Proving Temple's hypothesis for ¹Σ⁺, ³Σ⁺ and ³Π in two electrons on three charges 5/4 (line with spacings R and 5R/4, R = 2.5 bohr)

Two electrons move in the continuum around fixed point charges: X(1), X(2) and X(3) lie on a line in that order, with spacings R and 5R/4, where R = 2.5. In atomic units Ĥ = h₁ + h₂ + 1/r₁₂, with h = −∇²/2 − (5/4)/r_X(1) − (5/4)/r_X(2) − (5/4)/r_X(3). Energies omit the Coulomb energy among the centres, (25/16)/2.5 + (25/16)/3.125 + (25/16)/5.625 ≈ 1.403. The point group is C∞v, of whose rotations about the z axis only multiples of 45° are used to sort the states. In each of the sectors ¹Σ⁺ (totally symmetric), ³Σ⁺ and ³Π (transforming like x), the levels are E₀ ≤ E₁ ≤ …, with each multiplet counted once. How much repulsion must a bound on E₁ keep for Temple's inequality to bound E₀?

Bounds are rounded outwards (lower ones and ρ down, upper ones up). Gaps and widths come from the printed numbers, and the gaps are rounded up.

For a normalized ψ of K symmetrized correlated Gaussians, λ = ⟨Ĥ⟩ is an upper bound and r = (Ĥ − λ)ψ is the residual. If λ < ρ ≤ E₁, then (Ĥ − E₀)(Ĥ − ρ) ≥ 0, which gives Temple's E₀ ≥ λ − ‖r‖²/(ρ − λ). Even with half its kinetic energy, h is certified to stay above −2.8. So with T the electrons' kinetic energy and any s > 0, Ĥ + c ≥ (T + s)/2 for c = 5.6 + s/2. Dividing the product by Ĥ + c discounts the residual's short wavelengths, and gives the weighted bound E₀ ≥ λ − μ(ρ + c)/(ρ − λ) for a certified μ ≥ 2⟨r|(T + s)⁻¹|r⟩. Both norms are rounded up far enough to cover the rounding of λ.

The states of h below −0.449 are counted by the eigenvalues above 1 of its Birman–Schwinger kernel. Expanding that in 1155 Sturmians, with a bound on the rest, shows that eigenvalue number 18 is at most 0.969, so there are only 17: 7×σ + 4×π + δ. Gaussian orbitals |i⟩ approximate those, and 5×σ + 3×π + δ more, marked °, allow for correlation. Bounds on their residuals prove h ≥ Σ eᵢ|i⟩⟨i| − 0.449(1 − P), where P projects on all 30. These are the main ones used below, with their radius about the centre of charge, their mean inverse distance from each kind of centre (which shows where they sit) and their e:

orbital | √⟨r²⟩ | ⟨1/r_X(1)⟩ | ⟨1/r_X(2)⟩ | ⟨1/r_X(3)⟩ | e
1σ | 1.73 | 0.59 | 1.08 | 0.31 | −1.7274
2σ | 2.84 | 0.70 | 0.44 | 0.70 | −1.4516
3σ | 2.87 | 0.61 | 0.60 | 0.77 | −1.3343
1π | 2.85 | 0.34 | 0.45 | 0.28 | −0.8940
4σ | 3.6 | 0.28 | 0.43 | 0.34 | −0.7445
2π | 3.8 | 0.30 | 0.31 | 0.33 | −0.6933
5σ | 3.6 | 0.39 | 0.41 | 0.35 | −0.6796
7σ | 5.4 | 0.24 | 0.28 | 0.31 | −0.5604
3π | 5.0 | 0.25 | 0.29 | 0.23 | −0.5202
4π | 5.3 | 0.23 | 0.23 | 0.23 | −0.4670
10σ° | 4.2 | 0.59 | 0.66 | 0.34 | −0.2352

Without repulsion a configuration has its bare energy, the sum of its e. A state with an electron outside P is only known to lie above −1.7274 − 0.449 = −2.1764, a ceiling on every bound from these orbitals. Bazley's projection restores part of the repulsion: by Cauchy–Schwarz, 1/r₁₂ is at least the operator that is (Q r₁₂ Q)⁻¹ on a set Q of configurations and 0 elsewhere, so that replacement lowers every level. A bound is set either by an eigenvalue of the matrix inside Q or by something left outside. Q starts from the lowest two configurations. Each later step adds the lowest one outside if that holds the bound down, and otherwise the one that gains most at that step. The first few give a certificate: with their bare energies D on a diagonal and a rounded matrix M ≥ Q r₁₂ Q, completing squares in D + M⁻¹ − x leaves as many negative ones as there are eigenvalues below x. That is done with the exact M⁻¹ and shown rounded, without terms under 0.0005, and rounding M and x can leave it a little below the table's row for the same configurations. The conclusions use each table's last row, and not these short certificates. Each table also shows how far below λ the two bounds on E₀ fall with that ρ, rounded up.

¹Σ⁺ has 12·13/2 (σ⊗σ) + 7·8/2 (π⊗π) + 2·3/2 (δ⊗δ) = 109 configurations. With K = 256 (26 s), λ = −2.940579, ‖r‖² = 0.0346, s = 1, c = 6.1 and μ = 8.12×10⁻⁶.

added to Q | its bare energy | ρ set by | ρ | ρ − λ | Temple gap | weighted gap
nothing |  | 1σ 2σ | −3.179 | −0.238421 | no bound | no bound
(1σ)² | −1.7274 − 1.7274 = −3.4548 | 1σ 3σ | −3.062 | −0.121421 | no bound | no bound
1σ 2σ | −1.7274 − 1.4516 = −3.1790 | Q's matrix | −2.962 | −0.021421 | no bound | no bound
1σ 3σ | −1.7274 − 1.3343 = −3.0617 | (2σ)² | −2.904 | 0.036579 | 0.946 | 0.000710
(2σ)² | −1.4516 − 1.4516 = −2.9032 | Q's matrix | −2.829 | 0.111579 | 0.311 | 0.000239
1σ 5σ | −1.7274 − 0.6796 = −2.4070 | Q's matrix | −2.823 | 0.117579 | 0.295 | 0.000227
1σ 4σ | −1.7274 − 0.7445 = −2.4719 | Q's matrix | −2.819 | 0.121579 | 0.285 | 0.000220
all 109 |  | Q's matrix | −2.803 | 0.137579 | 0.252 | 0.000195

In this order it takes three configurations to lift ρ above λ. For the first three, with x = −2.829:

rows of M | rows of M⁻¹, to four decimals | diagonal of D + M⁻¹ − x
2.03  −0.06  0.60 | 0.5250  −0.0207  −0.1118 | −0.1008
−0.06  2.64  −0.77 | −0.0207  0.4107  0.1110 | 0.0607
0.60  −0.77  2.96 | −0.1118  0.1110  0.3894 | 0.1567

The quadratic form is about 0.157(v₃ − 0.714v₁ + 0.709v₂)² − 0.181(v₁ − 0.324v₂)² + 0.0010v₂². Outside Q nothing is below (2σ)² at −2.9032, so E₁ ≥ −2.9032.

³Σ⁺ has 12·11/2 (σ⊗σ) + 7·6/2 (π⊗π) + 2·1/2 (δ⊗δ) = 88 configurations. With K = 256 (25 s), λ = −2.8852258, ‖r‖² = 0.0287, s = 1, c = 6.1 and μ = 4.15×10⁻⁶.

added to Q | its bare energy | ρ set by | ρ | ρ − λ | Temple gap | weighted gap
nothing |  | 1σ 3σ | −3.062 | −0.1767742 | no bound | no bound
1σ 2σ | −1.7274 − 1.4516 = −3.1790 | Q's matrix | −2.896 | −0.0107742 | no bound | no bound
1σ 3σ | −1.7274 − 1.3343 = −3.0617 | 2σ 3σ | −2.786 | 0.0992258 | 0.290 | 0.0001387
2σ 3σ | −1.4516 − 1.3343 = −2.7859 | Q's matrix | −2.741 | 0.1442258 | 0.199 | 0.0000967
2σ 5σ | −1.4516 − 0.6796 = −2.1312 | Q's matrix | −2.738 | 0.1472258 | 0.195 | 0.0000948
1σ 10σ° | −1.7274 − 0.2352 = −1.9626 | Q's matrix | −2.736 | 0.1492258 | 0.193 | 0.0000936
1σ 7σ | −1.7274 − 0.5604 = −2.2878 | Q's matrix | −2.733 | 0.1522258 | 0.189 | 0.0000918
all 88 |  | Q's matrix | −2.720 | 0.1652258 | 0.174 | 0.0000849

In this order it takes two configurations to lift ρ above λ. For the first three, with x = −2.742:

rows of M | rows of M⁻¹, to four decimals | diagonal of D + M⁻¹ − x
3.53  −0.46  −0.97 | 0.3037  0.0360  0.0573 | −0.1333
−0.46  3.29  0.37 | 0.0360  0.3108  −0.0163 | −0.0089
−0.97  0.37  4.91 | 0.0573  −0.0163  0.2162 | 0.1723

The quadratic form is about 0.172(v₃ + 0.332v₁ − 0.095v₂)² − 0.152(v₁ − 0.272v₂)² + 0.0009v₂². Outside Q nothing is below 1σ 4σ at −2.4719, so E₁ ≥ −2.742, against the table's −2.741.

³Π has 12·7 (σ⊗π) + 7·2 (π⊗δ) = 98 configurations. With K = 256 (40 s), λ = −2.28844, ‖r‖² = 0.0283, s = 1, c = 6.1 and μ = 3.21×10⁻⁵. This ψ also reaches ³Φ, which Bazley's bound puts above −2.1764.

added to Q | its bare energy | ρ set by | ρ | ρ − λ | Temple gap | weighted gap
nothing |  | 1σ 2π | −2.421 | −0.13256 | no bound | no bound
1σ 1π | −1.7274 − 0.8940 = −2.6214 | 2σ 1π | −2.346 | −0.05756 | no bound | no bound
1σ 2π | −1.7274 − 0.6933 = −2.4207 | Q's matrix | −2.308 | −0.01956 | no bound | no bound
2σ 1π | −1.4516 − 0.8940 = −2.3456 | 1σ 3π | −2.248 | 0.04044 | 0.700 | 0.00306
1σ 3π | −1.7274 − 0.5202 = −2.2476 | 3σ 1π | −2.229 | 0.05944 | 0.477 | 0.00210
3σ 1π | −1.3343 − 0.8940 = −2.2283 | 1σ 4π | −2.195 | 0.09344 | 0.303 | 0.00135
1σ 4π | −1.7274 − 0.4670 = −2.1944 | ceiling | −2.177 | 0.11144 | 0.254 | 0.00114

In this order it takes three configurations to lift ρ above λ. For the first three, with x = −2.171:

rows of M | rows of M⁻¹, to four decimals | diagonal of D + M⁻¹ − x
3.19  −0.23  0.03 | 0.3148  0.0181  −0.0009 | −0.1356
−0.23  3.98  −0.33 | 0.0181  0.2541  0.0219 | 0.0044
0.03  −0.33  3.80 | −0.0009  0.0219  0.2651 | 0.0905

The quadratic form is about −0.136(v₁ − 0.134v₂ + 0.007v₃)² + 0.0905(v₃ + 0.241v₂)² + 0.0016v₂². Outside Q nothing is below 1σ 3π at −2.2476, so E₁ ≥ −2.2476.

Below, E₀ is enclosed by λ and the smallest gap. Separate Ritz calculations bound E₁ from above. The width of E₀'s enclosure is given relative to the ionization energy (the ion's ground energy, from a separate trial function, less this level's upper bound: −1.727 + 2.940 = 1.213 for ¹Σ⁺, −1.727 + 2.885 = 1.158 for ³Σ⁺, −1.727 + 2.288 = 0.561 for ³Π).

sector | leading configurations of E₀ → E₁ (uncertified) | E₀ | width | E₁ | E₁ − E₀
¹Σ⁺ | (1σ)² (66%) → 1σ 2σ (66%) | [−2.940774, −2.940579] | 0.016% | [−2.803, −2.793] | [0.137, 0.148]
³Σ⁺ | 1σ 2σ (87%) → 1σ 3σ (91%) | [−2.8853107, −2.8852258] | 0.0073% | [−2.72, −2.714] | [0.165, 0.172]
³Π | 1σ 1π (90%) → not identified | [−2.28958, −2.28844] | 0.20% | [−2.177, −2.147] | [0.111, 0.143]

The lowest triplet is ³Σ⁺, as the same methods give ³Π ≥ −2.28958 and at least −2.1764 in every other sector.